Magnetization steps of spins 3/2 on a gyroelongated pentagonal pyramid

All 11 sites have spin s = 3/2. H = Σ J Sᵢ·Sⱼ over 25 bonds:
J = 1 on the path 1–2–…–10, 1–5, 1–6, 1–7, 1–11, 2–7, 2–8, 2–11, 3–8, 3–9, 3–11, 4–9, 4–10, 4–11, 5–10, 5–11, 6–10
Bound the lowest energy E(S) of each total spin. With M the total Sᶻ, which M are provably the ground state's in H − hM?

Bounds on E(S) are rounded outwards (lower ones down, upper ones up), and the largest ε is rounded up. Gaps, steps and percentages come from the printed numbers.

The polarized state has E(33/2) = 25×2.25 = 56.25. A magnon Σ uᵢS⁻ᵢ lowers this by ε if εuᵢ = Σⱼ J sⱼ(uᵢ − uⱼ). Here Σⱼ J sⱼ is 7.5 on {1…5,11} and 6 on {6…10}, which leads to ε(ε² − 15ε + 99/2)(ε⁴ − 30ε³ + 324ε² − (11745/8)ε + 36369/16)² = 0. The largest ε is the top root of ε⁴ − 30ε³ + 324ε² − (11745/8)ε + 36369/16, just under 10.3695 (2-fold). With each spin split into 2s spins 1/2, magnons are bosons whose hard cores and SᶻSᶻ repulsion (J > 0) only raise the energy, so E(33/2 − k) ≥ 56.25 − 10.3695k, and ε is the saturation field.

For S = 23/2, split H − 8.25M into solvable pieces, whose minima add up to a lower bound. S(A) sums the spins on the sites A, and a ⊗ b → c gives the sizes of two spins and of their sum. M′ is a piece's own M:
  0.5 S₆·S₇ − 1.5M′ is least at 3/2 ⊗ 3/2 → 2: 0.5×(−0.75) − 1.5×2 = −3.375; likewise S₆·S₁₀, S₇·S₈, S₈·S₉ and S₉·S₁₀
  0.25 S(1,2,7)² − 1.75M′ is least at spin 5/2: 0.25×8.75 − 1.75×(5/2) = −2.1875; likewise S(1,5,6)², S(2,3,8)², S(3,4,9)² and S(4,5,10)²
  0.25 S(1,2,11)² − 1.5M′ is least at spin 5/2: 0.25×8.75 − 1.5×(5/2) = −1.5625; likewise S(1,5,11)², S(2,3,11)², S(3,4,11)² and S(4,5,11)²
  0.25 S(1,6,7)² − 1.75M′ is least at spin 5/2: 0.25×8.75 − 1.75×(5/2) = −2.1875; likewise S(2,7,8)², S(3,8,9)², S(4,9,10)² and S(5,6,10)²
Bonds in several pieces get their full J: 2×0.5 = 1 on 1–2, 1–6, 1–11, 6–7 (and bonds equivalent by symmetry). The pieces' fields total 3×1.75 + 2×1.5 = 8.25 on 1…10; 5×1.5 = 7.5 on 11. The field missing on single spins costs at most 0.75×(3/2) = 1.125. Subtract the squares' s(s+1) terms, 42.1875. The sum is −5×3.375 − 5×2.1875 − 5×1.5625 − 5×2.1875 − 1.125 − 42.1875 = −89.875, so at M = S, E(S) ≥ −89.875 + 8.25S.

A moment bound minimizes ⟨H⟩ requiring only ⟨O†O⟩ ≥ 0 for spin polynomials O of a given degree (at degree 3, scalars and vectors on connected sites), and that S² acts as S(S+1) in the moments used. From degree 2 it also uses two facts about a sector's lowest state: ⟨[H, Sᵢ·Sⱼ×Sₖ]⟩ = 0, and ⟨[O, [H, O]]⟩ ≥ 0 for O = Σ c Sᵢ·Sⱼ. At S = 23/2 the sizes are 9 (<0.1 s), 189 (0.1 s) and 1794 (6 s) moments. Certified bounds on E(S), with the pieces retuned for each S:
S | multiplets | magnons ≥ | pieces ≥ | degree 1 ≥ | degree 2 ≥ | degree 3 ≥ | trial ≤
31/2 | 10 | 45.880 | 45.000 | 32.028 | 45.581 | 45.879 | 45.881
29/2 | 55 | 35.511 | 33.750 | 22.458 | 35.606 | 35.942 | 36.085
27/2 | 220 | 25.141 | 23.500 | 13.531 | 26.312 | 26.726 | 26.933
25/2 | 704 | 14.772 | 14.250 | 5.245 | 17.689 | 18.161 | 18.417
23/2 | 1892 | 4.402 | 5.087 | −2.402 | 9.729 | 10.238 | 10.536
21/2 | 4400 | −5.967 | −3.036 | −9.413 | 2.425 | 2.956 | 3.305
19/2 | 9020 | −16.337 | −10.834 | −15.788 | −4.229 | −3.685 | −3.289
17/2 | 16,500 | −26.706 | −17.500 | −21.529 | −10.235 | −9.687 | −9.240
15/2 | 27,148 | −37.076 | −23.750 | −26.638 | −15.597 | −15.048 | −14.546
13/2 | 40,348 | −47.445 | −29.465 | −31.114 | −20.312 | −19.766 | −19.207
11/2 | 54,220 | −57.815 | −35.000 | −34.959 | −24.380 | −23.837 | −23.223
9/2 | 65,680 | −68.184 | −38.750 | −38.172 | −27.798 | −27.256 | −26.589
7/2 | 71,060 | −78.554 | −42.188 | −40.754 | −30.566 | −30.016 | −29.321
5/2 | 67,232 | −88.923 | −45.000 | −42.705 | −32.687 | −32.114 | −31.417
3/2 | 52,844 | −99.293 | −46.875 | −44.023 | −34.161 | −33.552 | −32.874
1/2 | 29,150 | −109.662 | −46.875 | −44.699 | −34.969 | −34.308 | −33.697

Relative to the spectrum's width, about 56.25 + 33.697 = 89.947, the worst gaps to the trial energies are 84% for magnons (at S = 1/2), 16% for pieces (at S = 3/2), 15% for degree 1 (at S = 31/2), 1.4% for degree 2 (at S = 3/2) and 0.77% for degree 3 (at S = 5/2).

M = S is lowest wherever its trial energy − hS is below the lower bound − hS′ of every other spin S′. That proves these steps below saturation:
  M = 1/2 between h = 0 and −33.552 + 33.697 = 0.145
  M = 23/2 between h = 10.536 − 2.956 = 7.58 and 18.161 − 10.536 = 7.625
  M = 25/2 between h = 18.417 − 10.238 = 8.179 and 26.726 − 18.417 = 8.309
  M = 27/2 between h = 26.933 − 18.161 = 8.772 and 35.942 − 26.933 = 9.009
  M = 29/2 between h = 36.085 − 26.726 = 9.359 and 45.88 − 36.085 = 9.795
  M = 31/2 between h = 45.881 − 35.942 = 9.939 and 56.25 − 45.881 = 10.369
The widest of these, at 29/33 of the full M, spans 4.2% of the saturation field. The table leaves M = 3/2, 5/2, 7/2, 9/2, 11/2, 13/2, 15/2, 17/2, 19/2 and 21/2 undecided.